Ground-state bootstrap of a loop of three Josephson junctions

Superconducting islands 1 and 2 and the ground, 0, are joined by the junctions 1–0, 1–2 (flux phase π/2) and 2–0. A junction of the default area, 1, has capacitance C and Josephson energy 2, in units of e²/2C. A further capacitance 0.5C joins each of 1–0 and 2–0. H = 4nᵀc⁻¹n + V, where c is the capacitance matrix in units of C, nⱼ = −i ∂/∂φⱼ counts Cooper pairs, with no cut-off, and
  V = −2 cos φ₁ − 2 cos φ₂ + 2 sin(φ₁ − φ₂).
Bound the ground energy E₀ on both sides.

Bounds, including derived ones, are rounded outwards (lower ones down, upper ones up). Gaps and growth factors come from the printed numbers.

Here c = [2.5, −1; −1, 2.5], so the charging energy is (40n₁² + 32n₁n₂ + 40n₂²)/21. The ground state is invariant under (φ₁, φ₂) → (−φ₂, −φ₁). For an angle θ, write i[H, θ] = 2κm with [θ, m] = i, and V′ = i[m, V]. The stationarity of m sin tθ is the recursion 2κt⟨m cos tθ m⟩ = ⟨V′ sin tθ⟩ − ½κt³⟨cos tθ⟩. For instance, at t = 1:
  θ = φ₁: κ = 40/21, m = n₁ + 0.4n₂, V′ = 2 sin φ₁ + 0.8 sin φ₂ + 1.2 cos(φ₁ − φ₂)
    ⟨m cos θ m⟩ = (105 − 100⟨cos φ₁⟩ + 63⟨sin φ₂⟩ − 105⟨cos 2φ₁⟩ − 42⟨cos(φ₁ + φ₂)⟩ + 42⟨cos(φ₁ − φ₂)⟩ + 63⟨sin(2φ₁ − φ₂)⟩)/400
  θ = φ₁ − φ₂: κ = 16/7, m = 0.5n₁ − 0.5n₂, V′ = sin φ₁ − sin φ₂ + 2 cos(φ₁ − φ₂)
    ⟨m cos θ m⟩ = (7⟨cos φ₁⟩ + 7⟨cos φ₂⟩ − 16⟨cos(φ₁ − φ₂)⟩ − 7⟨cos(2φ₁ − φ₂)⟩ − 7⟨cos(φ₁ − 2φ₂)⟩ + 14⟨sin(2φ₁ − 2φ₂)⟩)/64

For a real periodic F, H is the local energy ε = (H exp F)/exp F plus a positive form in the operators ∂ⱼ − ∂ⱼF. Take
  F = 0.5 cos φ₁ + 0.5 cos φ₂ − 0.5 sin(φ₁ − φ₂)
  ∂₁F = −0.5 sin φ₁ − 0.5 cos(φ₁ − φ₂)
  ∂₂F = −0.5 sin φ₂ + 0.5 cos(φ₁ − φ₂)
  ε = (−16 − 22 cos φ₁ + 6 sin φ₁ − 22 cos φ₂ − 6 sin φ₂ + 5 cos 2φ₁ + 4 cos(φ₁ + φ₂) − 4 cos(φ₁ − φ₂) + 18 sin(φ₁ − φ₂) + 5 cos 2φ₂ − 6 sin(2φ₁ − φ₂) − 6 sin(φ₁ − 2φ₂) − 6 cos(2φ₁ − 2φ₂))/21
A sum of squares proves ε ≥ −2.94, so E₀ ≥ −2.94. With more harmonics,
  F = 0.53 cos φ₁ − 0.05 sin φ₁ + 0.53 cos φ₂ + 0.05 sin φ₂ − 0.54 sin(φ₁ − φ₂) + 0.03 cos(2φ₁ − 2φ₂)
  ε = (−23026 − 26810 cos φ₁ + 6086 sin φ₁ − 26810 cos φ₂ − 6086 sin φ₂ + 6960 cos 2φ₁ − 1325 sin 2φ₁ + 5668 cos(φ₁ + φ₂) − 5568 cos(φ₁ − φ₂) + 19216 sin(φ₁ − φ₂) + 6960 cos 2φ₂ + 1325 sin 2φ₂ − 1764 cos(2φ₁ − φ₂) − 8676 sin(2φ₁ − φ₂) − 1764 cos(φ₁ − 2φ₂) − 8676 sin(φ₁ − 2φ₂) − 1548 cos(2φ₁ − 2φ₂) + 954 cos(3φ₁ − 2φ₂) − 90 sin(3φ₁ − 2φ₂) + 954 cos(2φ₁ − 3φ₂) − 90 sin(2φ₁ − 3φ₂) − 1944 sin(3φ₁ − 3φ₂) + 108 cos(4φ₁ − 4φ₂))/26250
Now ε ≥ −2.64, so E₀ ≥ −2.64.

At level L, an operator O combines products of up to L of V's exponentials, and of up to L − 1 with one nⱼ. Every state has ⟨O†O⟩ ≥ 0, and the ground state is stationary and has ⟨O†[H, O]⟩ ≥ 0 too. The least and greatest ⟨H⟩ that they allow bound E₀, by exactly checked semidefinite duals. The gap is from the lower bound to the best trial energy, relative to the energy gained from V, −E₀ ≈ 2.26.

L | operators | lower, from ⟨O†O⟩ alone | lower | upper | gap | seconds
1 | 9 | −2.62 | −2.53 | none | 0.12 | 0.04
2 | 33 | −2.289 | −2.2642 | −1.20 | 0.0024 | 0.2
3 | 75 | −2.2628 | −2.258829 | −2.04 | 5.8×10⁻⁶ | 3

Trial states give E₀ ≤ −1.98 (a product state) and E₀ ≤ −2.258816 (all |nⱼ| ≤ 15). With constraints left out at level 2:

restriction | lower | distance from the best trial energy grows by
no exponential multiplies an nⱼ | −2.330 | ×13
only multiples of one term's angle | −2.269 | ×1.9
⟨O†[H, O]⟩ ≥ 0 only at level 1, stationarity kept | −2.287 | ×5.2
no new operator uses φ₁ or φ₂ | −2.40 | ×26
no new operator uses φ₁ − φ₂ | −2.289 | ×5.6

The constraints bound other means too. The last two columns are uncertified.

mean of | certified at level 2, with ⟨H⟩ ≤ the trial energy | an optimum of ⟨O†O⟩ ≥ 0 at level 1 | product state
cos φ₁ | [0.591, 0.607] | 0.61 | 0.63
sin(φ₁ − φ₂) | [−0.577, −0.555] | −0.58 | −0.38
n₁² | [0.389, 0.421] | 0.31 | 0.34
n₁n₂ | [−0.190, −0.169] | −0.14 | 0 within 10⁻⁴
cos(φ₁ − φ₂) | [0.318, 0.336] | 0.34 | 0.30

O = −0.9 cos φ₁ − sin φ₁ + 0.9 cos φ₂ − sin φ₂ has zero mean, ⟨O[H, O]⟩ ≤ 5.487 and ⟨O²⟩ ≥ 1.882, so E₁ − E₀ ≤ 2.916 (diagonalization gives 2.521). With a flux phase of 0 on junction 1–2 instead, level 2 and a trial state put E₀ in [−2.8058, −2.7975], lower by at least 0.538. With a flux phase of π on junction 1–2 instead, level 2 and a trial state put E₀ in [−1.2762, −1.2748], higher by at least 0.982. Second-order perturbation theory gives −2.975, which is provably too low. The harmonic approximation min V + ½Σω, with min V ≈ −5.196 and ω ≈ 3.04, 3.45, gives −1.951, which is provably too high.